Weighted Anderson clusters for the spin-(1, ½, ½) Heisenberg comb with two-spin teeth

Each cell n ∈ ℤ has spins aₙ, bₙ and cₙ of lengths 1, ½ and ½ (ħ = 1), and

H = Σₙ [aₙ·aₙ₊₁ + 0.5 aₙ·bₙ + bₙ·cₙ].

Bound the ground-state energy per cell, e, by sharing each coupling among its copies in a finite cluster, equally and then optimally.

Gaps and percentage ranges come from the printed, rounded bounds, and the ranges are rounded outwards (lower ends down, upper ends up).

If the translates of K add up to H, then e is at least K's lowest level. All bounds are verified and rounded outwards. On the consecutive sites a₁, b₁, c₁, a₂ (written a₁…a₂), equal shares give

K = a₁·a₂ + (1/2) a₁·b₁ + b₁·c₁.

For total spin 0, with a₁ + b₁ of length ½ or 3/2, the matrix is [[−23/12, 2√2/3], [2√2/3, −11/6]]. The sectors of K begin at −(15 + √57)/8 ≈ −2.819 for total spin 0 (2 multiplets), −2.051 for 1 (4), −0.701 for 2 (3) and 1.5 for 3 (1). So e ≥ −2.819.

On a₁…a₃, equal shares give

K = (1/2) (a₁·a₂ + a₂·a₃ + b₁·c₁ + b₂·c₂) + (1/4) (a₁·b₁ + a₂·b₂).

The lowest sectors of K begin at −2.026 for total spin 0 (13 multiplets), −2.3351 for 1 (30), −1.913 for 2 (29) and −1.272 for 3 (17). So e ≥ −2.336.

The lowest multiplet has ⟨a₁·a₂⟩ = −1.45 and ⟨a₂·a₃⟩ = −1.51; ⟨a₁·b₁⟩ = −0.43 and ⟨a₂·b₂⟩ = −0.27; ⟨b₁·c₁⟩ = −0.66 and ⟨b₂·c₂⟩ = −0.71. To first order, moving part of a positive coupling to a copy with a higher mean raises the level, though the joint optimum need not follow this for every copy. Optimizing and rounding gives

K = 0.5 a₁·a₂ + 0.5 a₂·a₃ + 0.15 a₁·b₁ + 0.35 a₂·b₂ + 0.4 b₁·c₁ + 0.6 b₂·c₂.

The lowest sectors of K begin at −2.041 for total spin 0, −2.3303 for 1, −1.877 for 2 and −1.371 for 3. So e ≥ −2.331.

Matrix-product states of bond dimension χ give e ≤ −1.839 (χ = 2), −2.165 (χ = 4), −2.193 (χ = 8), −2.216 (χ = 16) and −2.217 (χ = 32 to 48). For 10 of the 20 clusters tried, picked by their results, the table has the lower bound with equal shares, that level's total spin, and the bound with optimized shares. A gap is the distance to −2.217 as a fraction of |e| ≈ 2.217.

cluster | spins | states | equal shares | total spin | gap | optimized | gap | time
a₁…a₂ | 4 | 36 | −2.819 | 0 | 27% | −2.819 | 27% | 0.01 s
a₁…b₂ | 5 | 72 | −2.802 | ½ | 26% | −2.796 | 26% | 0.01 s
a₁…c₂ | 6 | 144 | −2.796 | 0 | 26% | −2.796 | 26% | 0.02 s
a₁…a₃ | 7 | 432 | −2.336 | 1 | 5.4% | −2.331 | 5.1% | 0.05 s
b₁…c₃ | 8 | 576 | −2.802 | 0 | 26% | −2.796 | 26% | 0.03 s
a₁…b₃ | 8 | 864 | −2.423 | ½ | 9.3% | −2.331 | 5.1% | 0.08 s
c₁…a₄ | 8 | 864 | −2.336 | degenerate | 5.4% | −2.331 | 5.1% | 0.08 s
a₁…c₃ | 9 | 1728 | −2.335 | 1 | 5.3% | −2.328 | 5.0% | 0.1 s
a₁…a₄ | 10 | 5184 | −2.370 | 0 | 6.9% | −2.321 | 4.7% | 0.3 s
a₁…b₄ | 11 | 10368 | −2.383 | ½ | 7.5% | −2.318 | 4.6% | 0.6 s

So −2.318 ≤ e ≤ −2.217. The lower bound comes from the row a₁…b₄, whose shares are listed below. Optimized, a₁…a₃ already beats the −2.335 of nine spins with equal shares. The cluster b₁…c₃, which cuts a₁·a₂, a₁·b₁ on the left and a₃·a₄ on the right, leaves an optimized gap of 0.579, which is 5.1 times the 0.114 of c₁…a₄, which cuts a₁·a₂, b₁·c₁ on the left and a₄·a₅, a₄·b₄ on the right. On a₁…c₃ optimizing gains 0.007. With the rest kept equal, reweighting aₙ·aₙ₊₁ and bₙ·cₙ alone recovers 56% of the unrounded gain; aₙ·bₙ alone, 93% (separate gains need not add up).

On a₁…b₄, the rounded shares below, listed from left to right, prove e ≥ −2.318. At the optimum, some state of the lowest level gives all copies of a term one mean. The means are uncertified.

term | copies' means at equal shares | new shares | common mean at the optimum | trial state
aₙ·aₙ₊₁ | −1.65, −1.20, −1.62 | 0.26, 0.5, 0.24 | −1.470 | −1.369
aₙ·bₙ | −0.28, −0.20, −0.21, −0.68 | 0.05, 0.21, 0.22, 0.02 | −0.279 | −0.274
bₙ·cₙ | −0.71, −0.73, −0.73 | 0.09, 0.46, 0.45 | −0.709 | −0.711

The classical energy is −1.5, so fluctuations deepen it by 47.8 to 54.6%. Linear spin-wave theory gives −2.0630, above [−2.318, −2.217].

With coupling J on aₙ·aₙ₊₁ and bₙ·cₙ, the cluster a₁…a₃ has these rounded best shares. The upper bounds use χ ≤ 16.

J | equal-share bound | shares of aₙ·aₙ₊₁ | aₙ·bₙ | bₙ·cₙ | e ≥ | e ≤
0.25 | −0.835 | 0.14, 0.11 | 0.2, 0.3 | 0.14, 0.11 | −0.829 | −0.787
0.5 | −1.292 | 0.26, 0.24 | 0.18, 0.32 | 0.24, 0.26 | −1.283 | −1.211
1.5 | −3.431 | 0.75, 0.75 | 0.15, 0.35 | 0.6, 0.9 | −3.428 | −3.268
2 | −4.542 | 1, 1 | 0.15, 0.35 | 0.8, 1.2 | −4.540 | −4.333